Γ₈⊗t₂ Jahn–Teller model: bounds on ⟨N⟩

An electronic quartet is coupled to three degenerate vibrations aᵢ through Hermitian 4×4 matrices with ΓᵢΓₖ + ΓₖΓᵢ = 2δᵢₖ. Their number of quanta, N = Σaᵢ†aᵢ, has no cut-off, and in units of one quantum
H = N + ΣᵢΓᵢ(aᵢ + aᵢ†).
Enclose ⟨N⟩ in the lowest of the states that H connects to a state with no quanta.

Bounds are rounded outwards (lower ones down, upper ones up), and pivots are rounded down. Widths come from the printed numbers.

With A = ΣΓᵢaᵢ, anticommutation gives AA† + A†A = 2N + 3. So repeated A† generates a chain from N = 0, along which A†A takes the values 0, 3, 2, 5, 4, …. In this chain d(n) = ⟨n|H|n⟩ and β(n) = ⟨n−1|H|n⟩², counting sites from 0.
d(2j) = 2j, β(2j) = 2j.
d(2j+1) = 2j + 1, β(2j+1) = 2j+3.
Thus d = 0, 1, 2, 3, 4, 5, 6, 7, … and β = 0, 3, 2, 5, 4, 7, 6, 9, ….

The lowest state is a trial state for H + εN, whose lowest level therefore obeys E(ε) ≤ E(0) + ε⟨N⟩. So E(0) is needed from above, and E(±ε) from below. The state ψ = (200, −192, 116, −69, 31, −14, 5, −2) has Σψ² = 96267 and Σdψ² = 36864 + 26912 + 14283 + 3844 + 980 + 150 + 28 = 83061, and the links subtract 2(38400√3 + 22272√2 + 8004√5 + 2139√4 + 434√7 + 70√6 + 10√9) ≥ 243066.6, so ⟨H⟩ ≤ (83061 − 243066.6)/96267 ≤ −1.6621. Its own value of N, (36864 + 26912 + 14283 + 3844 + 980 + 150 + 28)/96267 ≈ 0.863, is no bound.

For ε = 0.05, d(2j) = 2.1j and d(2j+1) = 2.1j + 1.05. For any weight q > 0, a link can lower the energy by at most qψ(n)² + (β/q)ψ(n−1)², by a completed square. So H ≥ diag R, with R(n) = d(n) − q(n) − β(n+1)/q(n+1) and q(0) = 0. The weights q(2j) = 0.625(2j) and q(2j+1) = 0.625(2j+3) give
R(2j) = 2.1j − 0.625(2j) − 1.6 = 0.85j − 1.6,
R(2j+1) = 2.1j + 1.05 − 0.625(2j+3) − 1.6 = 0.85j − 2.425.
Beyond site 7, R(n) ≥ R(9) = 0.975 ≥ x = −1.6206, so there the pivots of H − x, eliminated inwards by p(n) = d(n) − x − β(n+1)/p(n+1), are at least q(n). From q(8) = 5, rounding down:
p(7): 8.9706 − 8/5 → 7.3706
p(6): 7.9206 − 9/7.3706 → 6.6995
p(5): 6.8706 − 6/6.6995 → 5.975
p(4): 5.8206 − 7/5.975 → 4.649
p(3): 4.7706 − 4/4.649 → 3.9101
p(2): 3.7206 − 5/3.9101 → 2.4418
p(1): 2.6706 − 2/2.4418 → 1.8515
p(0): 1.6206 − 3/1.8515 → 0.0002
All are positive, so E(0.05) ≥ −1.6206.

For ε = −0.05, d(2j) = 1.9j and d(2j+1) = 1.9j + 0.95. The same q gives R(2j) = 0.65j − 1.6 and R(2j+1) = 0.65j − 2.525. Beyond site 7, R(n) ≥ R(9) = 0.075 ≥ x = −1.7073, and from q(8) = 5:
p(7): 8.3573 − 8/5 → 6.7573
p(6): 7.4073 − 9/6.7573 → 6.0754
p(5): 6.4573 − 6/6.0754 → 5.4697
p(4): 5.5073 − 7/5.4697 → 4.2275
p(3): 4.5573 − 4/4.2275 → 3.6111
p(2): 3.6073 − 5/3.6111 → 2.2226
p(1): 2.6573 − 2/2.2226 → 1.7574
p(0): 1.7073 − 3/1.7574 → 0.0002
So E(−0.05) ≥ −1.7073.

Hence ⟨N⟩ ≥ (−1.6206 + 1.6621)/0.05 = 0.83 and ⟨N⟩ ≤ (−1.6621 + 1.7073)/0.05 = 0.904. With more digits in the energies, and ⟨N⟩ ≈ 0.865 as the scale:
last site kept | ε | lower | upper | width/⟨N⟩
3 | ±0.1 | 0.09 | 1.84 | 2.0
3 | ±0.01 | −7.1 | 9.1 | 19
3 | ±0.001 | −80 | 82 | 187
7 | ±0.1 | 0.80 | 0.94 | 0.16
7 | ±0.01 | 0.851 | 0.880 | 0.034
7 | ±0.001 | 0.79 | 0.94 | 0.17
12 | ±0.1 | 0.80 | 0.94 | 0.16
12 | ±0.01 | 0.858 | 0.872 | 0.016
12 | ±0.001 | 0.8645 | 0.8659 | 0.0016

The curvature −E″(0) ≈ 1.3 adds about 1.3|ε| to the width at small ε, while errors in the energies are divided by |ε|. From the row with last site 12 and ε = ±0.001, 0.8645 ≤ ⟨N⟩ ≤ 0.8659.